A one-dimensional cluster A₂BC with contact forces

The real line holds two bosons A of mass 1, one particle B of mass 9 and one particle C of mass 2. H = Σpᵢ²/2mᵢ + Σgᵢⱼδ(xᵢ − xⱼ) over six pairs (ħ = 1), where g(AA) = −1, g(AB) = −1, g(AC) = −3 and g(BC) = 0. Is A₂BC stable, and where is the bottom E of its spectrum?

Decimal bounds, including those on the margin of stability, are rounded outwards (lower ones down, upper ones up). Percentages come from the printed bounds.

A pair of reduced mass μ has the cusp exp(−κ|x|), with κ = −μg: κ(AA) = 1 × 1/2 = 1/2, κ(AB) = 1 × 9/10 = 9/10, κ(AC) = 3 × 2/3 = 2 and κ(BC) = 0 × 18/11 = 0. So A₂ is bound at −½ × 1/2 × 1 = −1/4, AB is bound at −½ × 9/10 × 1 = −9/20 and AC is bound at −½ × 2 × 3 = −3.

Hall–Post: the internal kinetic energy is the sum of the pairs' relative ones with weights (mᵢ + mⱼ)/13, and each weight divides that pair's energy. That gives E ≥ −(1/4)/(2/13) − 2 × (9/20)/(10/13) − 2 × 3/(3/13) = −5759/200 = −28.7950.

Barta: E is at least the least Hψ/ψ of any positive ψ. The product ψ of the six cusps cancels every δ, and decays in each gap at the rate a = Σκ of the pairs spanning it. With vᵢ = −∂ᵢ ln ψ/mᵢ, the six orderings up to reflection have
ordering | a | v | Hψ/ψ = −Σ½mv² | probability
AABC | 17/5, 29/5, 4 | −17/5, −12/5, 1/5, 2 | −289/50 − 72/25 − 9/50 − 4 = −321/25 | 0.0717
AACB | 17/5, 29/5, 9/5 | −17/5, −12/5, 2, 1/5 | −289/50 − 72/25 − 4 − 9/50 = −321/25 | 0.1593
ABAC | 17/5, 17/5, 4 | −17/5, 0, −3/5, 2 | −289/50 − 9/50 − 4 = −249/25 | 0.1223
ABCA | 17/5, 17/5, 17/5 | −17/5, 0, 0, 17/5 | −289/50 − 289/50 = −289/25 | 0.1439
ACAB | 17/5, 17/5, 9/5 | −17/5, 0, 8/5, 1/5 | −289/50 − 32/25 − 9/50 = −181/25 | 0.2718
BAAC | 9/5, 17/5, 4 | −1/5, −8/5, −3/5, 2 | −9/50 − 32/25 − 9/50 − 4 = −141/25 | 0.2310
The least value, in AABC and AACB, proves E ≥ −321/25 = −12.8400. The probabilities go as 1/Πa, and averaging with their unrounded values gives E ≤ −11407/1251 ≤ −9.1183.

The v need not be a gradient. Squaring ∂ᵢ + mᵢvᵢ proves E ≥ −max Σ½mv² whenever the separation speeds of two neighbours, before and after their exchange, add up to at least −2g: 2 for AA, 2 for AB, 6 for AC and 0 for BC. The optimum rounds to this, with v reversed and negated in mirror images.
ordering | v | Σ½mv²
AABC | −3.12, −2.12, 0.24, 1.55 | 9.7761
AACB | −3.12, −2.12, 1.55, 0.24 | 9.7761
ABAC | −2.95, −0.13, −0.49, 2.28 | 9.74575
ABCA | −3.04, −0.02, −0.02, 3.21 | 9.77505
ACAB | −3.76, −0.86, 1.47, 0.45 | 9.8001
BAAC | −0.46, −1.28, −0.28, 2.82 | 9.763
In ABCA, for instance, AB has 3.02 − 1.02 = 2 with BACA, BC has 0 + 0 = 0 with ACBA and CA has 3.23 + 2.77 = 6 with ABAC. Hence E ≥ −9.8001.

For an upper bound, let the rate in a gap depend freely on the two groups that it separates: a = 3.3 for A–ABC, 2.8 for B–A₂C, 4.6 for C–A₂B, 5.6 for A₂–BC and 4.2 for AB–AC.
ordering | probability | v | Σ½mv² | contacts Σga
AABC | 0.1042 | −3.3, −2.3, 1/9, 2.3 | 13.44 | −3.3 − 5.6 = −8.9
AACB | 0.1712 | −3.3, −2.3, 1.4, 14/45 | 10.49 | −3.3 − 16.8 = −20.1
ABAC | 0.1389 | −3.3, −0.1, −0.4, 2.3 | 10.86 | −3.3 − 4.2 − 13.8 = −21.3
ABCA | 0.1937 | −3.3, −0.1, 0.45, 3.3 | 11.14 | −3.3 − 9.9 = −13.2
ACAB | 0.2283 | −3.3, −0.45, 1.4, 14/45 | 7.063 | −9.9 − 12.6 − 2.8 = −25.3
BAAC | 0.1637 | −14/45, −1.4, −0.4, 2.3 | 6.786 | −2.8 − 4.2 − 13.8 = −20.8
The unrounded entries give E ≤ −9.4806, and sums of 3, 8 and 24 such functions, with identical particles told apart and then symmetrized, give −9.5254, −9.5799 and −9.5983 (1.3 s).

Against E ≤ −9.5983, relative gaps are 200% for Hall–Post, 34% for Barta and 1.8% for the unrounded v, whose bound is −9.7736 (20 ms). Uncertified, the optimum's multipliers (and the trial state) give probability 0.176 (0.208) to ACAB, 0.232 (0.206) to ABCA and 0.184 (0.168) to AACB, the trial state's three likeliest orderings, while ⟨δ⟩ is 1.60 (1.59) for AA, 1.85 (1.74) for AB, 2.37 (2.35) for AC and 1.53 (1.72) for BC.

The same bound on the fragments gives thresholds of at least −7.3960 for B + A₂C, at least −3.8749 for A + ABC, −69/20 for AB + AC, at least −1.5439 for C + A₂B and −1/4 for A₂ + BC. So A₂BC is stable, by at least 2.2023, or about 23% of |E|.